Casimir bounds for spins 1 on a polyhedron of 4 triangles, 6 quadrilaterals and 4 pentagons

All 16 sites have spin s = 1. H = Σ J Sᵢ·Sⱼ over 28 bonds:
J = 1 on the path 1–2–…–16, 1–3, 1–6, 2–8, 3–9, 4–6, 5–10, 7–10, 7–12, 8–14, 9–16, 11–13, 11–15, 14–16
Bound E₀, the lowest of its 4.3×10⁷ energies, by splitting H into solvable pieces.

Bounds, including those in the coupled state's steps, are rounded outwards (lower ones down, upper ones up). Gaps, the slack and its shares come from the printed numbers.

If H is a sum of pieces, E₀ is at least the sum of their lowest eigenvalues. S(A) sums the spins on the sites A, so S(A)² = Σ s(s+1) + 2Σ Sᵢ·Sⱼ. Two such spins of sizes a and b, coupled to c (written a ⊗ b → c), have S(A)·S(B) = [c(c+1) − a(a+1) − b(b+1)]/2. Images are under the 4 symmetries generated by (1 4)(2 5)(3 6)(7 9)(8 10)(11 14)(12 16)(13 15) and (1 13)(2 12)(3 11)(4 15)(5 16)(6 14)(7 8)(9 10).

Minimizing each bond, E₀ ≥ −28×1×(1 + 1) = −56. That would need S₃·S(1,2,4,9) = −4×2 = −8, below its minimum −5.

A star is a site with some of its neighbours. A linear program shares the couplings among stars:
  0.5 S₃·S(1,2,4,9) ≥ −0.5×1×(4 + 1) = −2.5; likewise S₆·S(1,4,5,7), S₁₁·S(10,12,13,15) and S₁₄·S(8,13,15,16)
  0.5 S₇·S(6,8,10,12) ≥ −0.5×1×(4 + 1) = −2.5; likewise S₈·S(2,7,9,14), S₉·S(3,8,10,16) and S₁₀·S(5,7,9,11)
  0.5 S₁·S(2,3,6) ≥ −0.5×1×(3 + 1) = −2; likewise S₄·S(3,5,6), S₁₃·S(11,12,14) and S₁₅·S(11,14,16)
  0.5 S₂·S(1,3,8) ≥ −0.5×1×(3 + 1) = −2; likewise S₅·S(4,6,10), S₁₂·S(7,11,13) and S₁₆·S(9,14,15)
Pairs in several pieces get their full J: 2×0.5 = 1 on 1–2, 1–3, 1–6, 2–3, 2–8, 3–9, 7–8, 7–10 (and pairs equivalent by symmetry). So E₀ ≥ −4×2.5 − 4×2.5 − 4×2 − 4×2 = −36. Triangles such as S(1,2,3)² gain nothing. Bicliques such as S(1,4)·S(3,6) gain nothing.

Any state's mean energy bounds E₀ from above. A collinear state with 3, 6, 8, 10, 12, 13, 15, 16 down frustrates 1–2, 4–5, 12–13, 15–16 and gives −24×1 + 4×1 = −20. In a coupled state Sᵢ acts as gᵢS(A) (projection theorem), with g = 1 at first. Joining A to B adds the energy K times the product S(A)·S(B), where K = Σ J gᵢgⱼ over the bonds between them:
  Align S(1,4,5,7) to 4: g = 1/4, inner bonds 1×1 = 1.
  Align S(8,13,15,16) to 4: g = 1/4, inner bonds 1×1 = 1.
  S(8,13,15,16) with S₁₄, 4 ⊗ 1 → 3: product (12 − 20 − 2)/2 = −5, K = 4×1×(1/4) = 1, energy −5; g scales by (20 − 5)/12 = 5/4 and −1/4.
  S₃ with S(8,13,14,15,16), 1 ⊗ 3 → 4: product (20 − 2 − 12)/2 = 3, K = 0, energy 0; g scales by (2 + 3)/20 = 1/4 and 3/4.
  S(1,4,5,7) with S₆, 4 ⊗ 1 → 3: product (12 − 20 − 2)/2 = −5, K = 4×1×(1/4) = 1, energy −5; g scales by (20 − 5)/12 = 5/4 and −1/4.
  S₂ with S(3,8,13,14,15,16), 1 ⊗ 4 → 3: product (12 − 2 − 20)/2 = −5, K = 1×(1/4) + 1×(15/64) = 31/64, energy −155/64; g scales by (2 − 5)/12 = −1/4 and 5/4.
  S(1,4,5,6,7) with S₁₁, 3 ⊗ 1 → 4: product (20 − 12 − 2)/2 = 3, K = 0, energy 0; g scales by (12 + 3)/20 = 3/4 and 1/4.
  S(1,4,5,6,7,11) with S₁₂, 4 ⊗ 1 → 3: product (12 − 20 − 2)/2 = −5, K = 1×(15/64) + 1×(1/4) = 31/64, energy −155/64; g scales by (20 − 5)/12 = 5/4 and −1/4.
  S(2,3,8,13,14,15,16) with S₁₀, 3 ⊗ 1 → 4: product (20 − 12 − 2)/2 = 3, K = 0, energy 0; g scales by (12 + 3)/20 = 3/4 and 1/4.
  S(2,3,8,10,13,14,15,16) with S₉, 4 ⊗ 1 → 3: product (12 − 20 − 2)/2 = −5, K = 1×(15/64) + 2×1×(225/1024) + 1×(1/4) = 473/512, energy −2365/512; g scales by (20 − 5)/12 = 5/4 and −1/4.
  S(1,4,5,6,7,11,12) with S(2,3,8,9,10,13,14,15,16), 3 ⊗ 3 → 0: product (0 − 12 − 12)/2 = −12, K > 0.567221, energy < −6.8066.
So E₀ ≤ 2×1 − 2×5 − 2×155/64 − 2365/512 − 6.8066 < −24.269, with S = 0.

method | certified E₀ | relative gap to −26.260
28 bonds | ≥ −56.000 | 113%
+ 120 stars | ≥ −36.000 | 37%
+ 4 triangles | ≥ −36.000 | 37%
+ 7 bicliques | ≥ −36.000 | 37%
+ mixtures of S(A)², S(B)², S(A)·S(B) on pairs, ≤ 6 connected sites, stars or bicliques (0.5 s) | ≥ −30.713 | 17%
SDP, ⟨O†O⟩ ≥ 0 for O linear in the spins (36 moments, <0.1 s) | ≥ −40.659 | 55%
SDP, O quadratic (1920 moments, 6 s) | ≥ −27.490 | 4.7%
collinear | ≤ −20.000 | 24%
coupled | ≤ −24.269 | 7.6%
matrix-product state (80 multiplets kept, S = 0, 3 s) | ≤ −26.260 | 0

Uncertified ⟨Sᵢ·Sⱼ⟩, averaged over images, in the matrix-product state (coupled state in brackets): −0.652 (0.912) on 1–2, −0.653 (−1.140) on 1–3, −1.220 (−1.140) on 1–6, −0.802 (−1.250) on 2–3, −1.098 (−1.135) on 2–8, −1.107 (−1.211) on 3–9, −0.878 (−1.108) on 7–8, −1.188 (−1.099) on 7–10. The last split's slack, −26.26 + 36 = 9.74, divides among its pieces by how far their means in that state (from unrounded correlations) exceed their minima:
piece | mean | minimum | share with images
0.5 S₁·S(2,3,6) | −1.26 | −2 | 30%
0.5 S₂·S(1,3,8) | −1.28 | −2 | 30%
0.5 S₃·S(1,2,4,9) | −1.89 | −2.5 | 25%
0.5 S₇·S(6,8,10,12) | −2.14 | −2.5 | 15%